A wire network of eight cells at flux 1/10 per square

· · · · 1
2 3 4 4 5
3 3 3 6 7
3 3 8 6 ·

Equal digits mark the unit squares of one cell, and thin wires follow the cells' outlines. With f = 1/10 flux quanta per square, bound the lowest eigenvalue λ of (−i d/ds − a)², where a is the vector potential along a wire and junctions are Kirchhoff. In a superconductor, λ sets the Little–Parks shift of Tc.

Bounds are rounded outwards (lower ones down, upper ones up). Percentages come from the printed bounds.

From the picture's lower left corner, the junctions are at A(1, 3), B(2, 3), C(4, 3), D(5, 3), E(0, 2), F(3, 2), G(4, 2), H(5, 2), I(3, 1), J(4, 1), K(2, 0), L(3, 0). A ring of length P whose flux is δ from an integer costs at least (2πδ/P)². Share out each wire's kinetic energy among rings:

cells enclosed | wires | P | flux | level | share | share×level ≥
1 | CD CD′ | 4 | 1/10 | π²/400 | 1/2 | 0.0123
2 | AE AE′ | 4 | 1/10 | π²/400 | 1/2 | 0.0123
3 | AB AE BF EK FI IK | 12 | 3/5 | π²/225 | 1/2 | 0.0219
8 | IK IL KL | 4 | 1/10 | π²/400 | 1/2 | 0.0123
4, 5 | BC BF CD DH FG GH | 8 | 3/10 | 9π²/1600 | 1/4 | 0.0138
4, 6 | BC BF CG FI GJ IL JL | 10 | 2/5 | 4π²/625 | 1/4 | 0.0157
5, 7 | CD CG DH GJ HJ | 6 | 1/5 | π²/225 | 1/4 | 0.0109
6, 7 | FG FI GH HJ IL JL | 8 | 3/10 | 9π²/1600 | 1/4 | 0.0138
1, 2, 3, 4, 5, 6, 7, 8 | AB AE′ BC CD′ DH EK HJ JL KL | 18 | 3/2 | π²/324 | 1/2 | 0.0152

No wire's shares may exceed 1 in all, and each wire collects share×level from every ring through it. The phase θ is for later.

wire | cells beside it | ℓ | θ = 2πf∫x dy | share used | cost per probability
AB | 3 | 1 | 0 | 1 | 0.0219 + 0.0152 = 0.0371
AE | 2, 3 | 2 | −π/5 | 1 | 0.0123 + 0.0219 = 0.0342
AE′ | 2 | 2 | 0 | 1 | 0.0123 + 0.0152 = 0.0275
BC | 4 | 2 | 0 | 1 | 0.0138 + 0.0157 + 0.0152 = 0.0447
BF | 3, 4 | 2 | −2π/5 | 1 | 0.0219 + 0.0138 + 0.0157 = 0.0514
CD | 1, 5 | 1 | 0 | 1 | 0.0123 + 0.0138 + 0.0109 = 0.0370
CD′ | 1 | 3 | −π/5 | 1 | 0.0123 + 0.0152 = 0.0275
CG | 4, 5 | 1 | −4π/5 | 1/2 | 0.0157 + 0.0109 = 0.0266
DH | 5 | 1 | −π | 1 | 0.0138 + 0.0109 + 0.0152 = 0.0399
EK | 3 | 4 | 0 | 1 | 0.0219 + 0.0152 = 0.0371
FG | 4, 6 | 1 | 0 | 1/2 | 0.0138 + 0.0138 = 0.0276
FI | 3, 6 | 1 | −3π/5 | 1 | 0.0219 + 0.0157 + 0.0138 = 0.0514
GH | 5, 7 | 1 | 0 | 1/2 | 0.0138 + 0.0138 = 0.0276
GJ | 6, 7 | 1 | −4π/5 | 1/2 | 0.0157 + 0.0109 = 0.0266
HJ | 7 | 2 | −π | 1 | 0.0109 + 0.0138 + 0.0152 = 0.0399
IK | 3, 8 | 2 | −2π/5 | 1 | 0.0219 + 0.0123 = 0.0342
IL | 6, 8 | 1 | −3π/5 | 1 | 0.0123 + 0.0157 + 0.0138 = 0.0418
JL | 6 | 2 | −4π/5 | 1 | 0.0157 + 0.0138 + 0.0152 = 0.0447
KL | 8 | 1 | 0 | 1 | 0.0123 + 0.0152 = 0.0275

The cheapest wire bounds the whole, so λ ≥ 0.0266, set by CG and GJ. From above, London's trial state has constant modulus. If its phase winds (0, 0, 1, 0, 0, 0, 0, 0) times around the cells, its loop currents 2πj obey Kirchhoff's equations, with lengths as resistances and winding − flux as the source:

4j₁ − j₅ = −1/10
4j₂ − 2j₃ = −1/10
−2j₂ + 12j₃ − 2j₄ − j₆ − 2j₈ = 1 − 3/5
−2j₃ + 6j₄ − j₅ − j₆ = −1/5
−j₁ − j₄ + 4j₅ − j₇ = −1/10
−j₃ − j₄ + 6j₆ − j₇ − j₈ = −1/5
−j₅ − j₆ + 4j₇ = −1/10
−2j₃ − j₆ + 4j₈ = −1/10

Thus j ≈ (−0.040118, −0.018846, 0.012308, −0.048246, −0.060471, −0.053618, −0.053522, −0.032251), and Σj×(right side) ≈ 0.045817. Times 4π², over the total length 31, this gives λ ≤ 0.05835. The windings (0, 0, 0, 0, 0, 0, 0, 0) give the next-lowest value, 0.1745.

Solving on each wire gives an exact count. The levels below k² number Σ⌊kℓ/π⌋ plus the negative pivots of the Hermitian matrix with diagonal Σ cot kℓ and off-diagonals −Σexp(iθ)/sin kℓ.

Here every kℓ is below π, so only the pivots count.

k | pivots, A to L | count
0.2299 | 8.31, 5.99, 10.9, 6.75, 1.64, 9.08, 12.0, 5.02, 7.79, 3.36, 5.18, 0.0047 | 0
0.23 | 8.31, 5.99, 10.9, 6.75, 1.64, 9.07, 12.0, 5.02, 7.78, 3.35, 5.17, −0.0026 | 1

The count gives 0.052854 ≤ λ ≤ 0.052900. The rings reach 50% of that upper bound, and London's exceeds it by 10%.

The three methods at this and other fields:

flux f | rings' bound, best shares | λ | London's bound | windings
1/20 | 0.0171 | 0.0375 to 0.0376 | 0.0437 | (0, 0, 0, 0, 0, 0, 0, 0)
1/10 | 0.0278 | 0.052854 to 0.052900 | 0.0584 | (0, 0, 1, 0, 0, 0, 0, 0)
1/5 | 0.0415 | 0.119 to 0.120 | 0.201 | (0, 0, 1, 0, 0, 1, 0, 0)
3/10 | 0.0398 | 0.145 to 0.146 | 0.224 | (0, 0, 2, 1, 0, 1, 0, 0)
2/5 | 0.0384 | 0.196 to 0.197 | 0.303 | (0, 0, 3, 1, 1, 1, 0, 0)
1/2 | 0.0629 | 0.226 to 0.227 | 0.343 | (0, 0, 3, 1, 1, 1, 0, 1)